Barta's rule for the spin-1/2 XXZ model on a square with a triangular roof

The bonds ⟨ij⟩ are 1–2, 1–4, 1–5, 2–3, 2–5, 3–4. H = Σ J [SᵢˣSⱼˣ + SᵢʸSⱼʸ + Δ SᵢᶻSⱼᶻ], in the sector whose total Sᶻ is N below its maximum. Does Barta's rule, that E₀ ≥ min Hψ/ψ for positive ψ, apply to the lowest level E₀ of the sector named? Enclose that level.
  (a) N = 2; J = 4 on 1–2, 3–4, 16 on 1–4, 2–3 and 8 elsewhere; Δ = 1; even under the site swap (1 2)(3 4)
  (b) N = 2; J = 8 on 1–2, 16 on 1–5, 2–5 and 4 elsewhere; Δ = 4; odd under the site swap (1 2)(3 4)

Bounds are rounded outwards (lower ones down, upper ones up). Percentages come from the rounded numbers as printed.

(a) The amplitudes (with their weights) are ψ₁ on ↓↓↑↑↑ (1), ψ₂ on ↓↑↓↑↑ (2), ψ₃ on ↓↑↑↓↑ (2), ψ₄ on ↓↑↑↑↓ (2), ψ₅ on ↑↑↓↓↑ (1), ψ₆ on ↑↑↓↑↓ (2). The weight w counts the configurations that share an amplitude, up to a sign. H is symmetric for the squared norm Σ wψ², and ⟨H⟩ = Σ wψ(Hψ)/Σ wψ². Now
  (Hψ)₁ = −10ψ₁ + 16ψ₂ + 8ψ₄
  (Hψ)₂ = 8ψ₁ − 10ψ₂ + 4ψ₃ + 8ψ₅ + 4ψ₆
  (Hψ)₃ = 4ψ₂ + 6ψ₃ + 4ψ₆
  (Hψ)₄ = 4ψ₁ + 2ψ₄ + 8ψ₆
  (Hψ)₅ = 16ψ₂ − 2ψ₅
  (Hψ)₆ = 4ψ₂ + 4ψ₃ + 8ψ₄ − 2ψ₆
The rule needs every off-diagonal element of H to be negative or zero. Around ψ₃ → ψ₂ → ψ₆ → ψ₃ the elements are 4, 4, 4. An odd number are positive, and changing the signs of amplitudes keeps the elements' product. So they cannot all be made negative, and the rule does not apply.

For an upper bound, ψ = (10, −9, 1, −2, 6, 2) has Hψ = (−260, 230, −22, 52, −156, −52) and ⟨H⟩ = (−2600 − 4140 − 44 − 208 − 936 − 208)/(100 + 162 + 2 + 8 + 36 + 8) = −2034/79 ≤ −25.7468. Yet (1, 1, 1, 1, 1, 1) goes to (14, 14, 14, 14, 14, 14), from which the rule would give the false E₀ ≥ 14.

Making every off-diagonal element negative can only lower E₀, as replacing ψ by |ψ| shows, and then the rule holds. That matrix maps (7, 6, 1, 2, 4, 2) to (−182, −160, −26, −40, −104, −48), so E₀ ≥ −80/3 ≥ −26.6667. Completing squares keeps the signs:
  ⟨ψ|H + 26|ψ⟩ = (8/3)(2ψ₂ + 3ψ₅)² + 4(2ψ₁ + 2ψ₂ + ψ₄)² + (ψ₂ + 8ψ₃ + ψ₆)² + (1/39)(13ψ₂ − 24ψ₄ + 21ψ₆)² + (4/377)(47ψ₄ + 58ψ₆)² + (400/29)ψ₄² ≥ 0,
so E₀ ≥ −26.

Hence −26 ≤ E₀ ≤ −25.7468, a gap of 1.6% of the trial energy's depth below the best unsymmetrized configuration (at −10). Numerically (uncertified) E₀ ≈ −25.7520, so the lower bound has 98% of the slack.

(b) The amplitudes (with their weights) are ψ₁ on ↓↑↓↑↑ (2), ψ₂ on ↓↑↑↓↑ (2), ψ₃ on ↓↑↑↑↓ (2), ψ₄ on ↑↑↓↑↓ (2). Configurations unrelated to these vanish in this sector. Now
  (Hψ)₁ = −20ψ₁ − 2ψ₂ + 8ψ₄
  (Hψ)₂ = −2ψ₁ − 4ψ₂ − 8ψ₄
  (Hψ)₃ = −8ψ₃ − 2ψ₄
  (Hψ)₄ = 8ψ₁ − 8ψ₂ − 2ψ₃ − 30ψ₄
Around ψ₂ → ψ₁ → ψ₄ → ψ₂ the elements are −2, 8, −8, so again the rule does not apply.

For an upper bound, ψ = (−5, 2, 1, 10) has Hψ = (176, −78, −28, −358) and ⟨H⟩ = (−1760 − 312 − 56 − 7160)/(50 + 8 + 2 + 200) = −2322/65 ≤ −35.7230. Yet (3, 1, 1, 1) goes to (−54, −18, −10, −16), from which the rule would give the false E₀ ≥ −18.

With its off-diagonal elements made negative, H maps (4, 2, 1, 7) to (−140, −72, −22, −260), so E₀ ≥ −260/7 ≥ −37.1429. Better,
  ⟨ψ|H + 36|ψ⟩ = (2/7)(14ψ₃ − ψ₄)² + (1/2)(8ψ₁ − ψ₂ + 4ψ₄)² + (2/91)(−49ψ₂ + 13ψ₄)² + (279/26)ψ₂² ≥ 0,
so E₀ ≥ −36.

Hence −36 ≤ E₀ ≤ −35.7230, a gap of 3.6% of the trial energy's depth below the best unsymmetrized configuration (at −28). Numerically E₀ ≈ −35.7549, so the lower bound has 88% of the slack.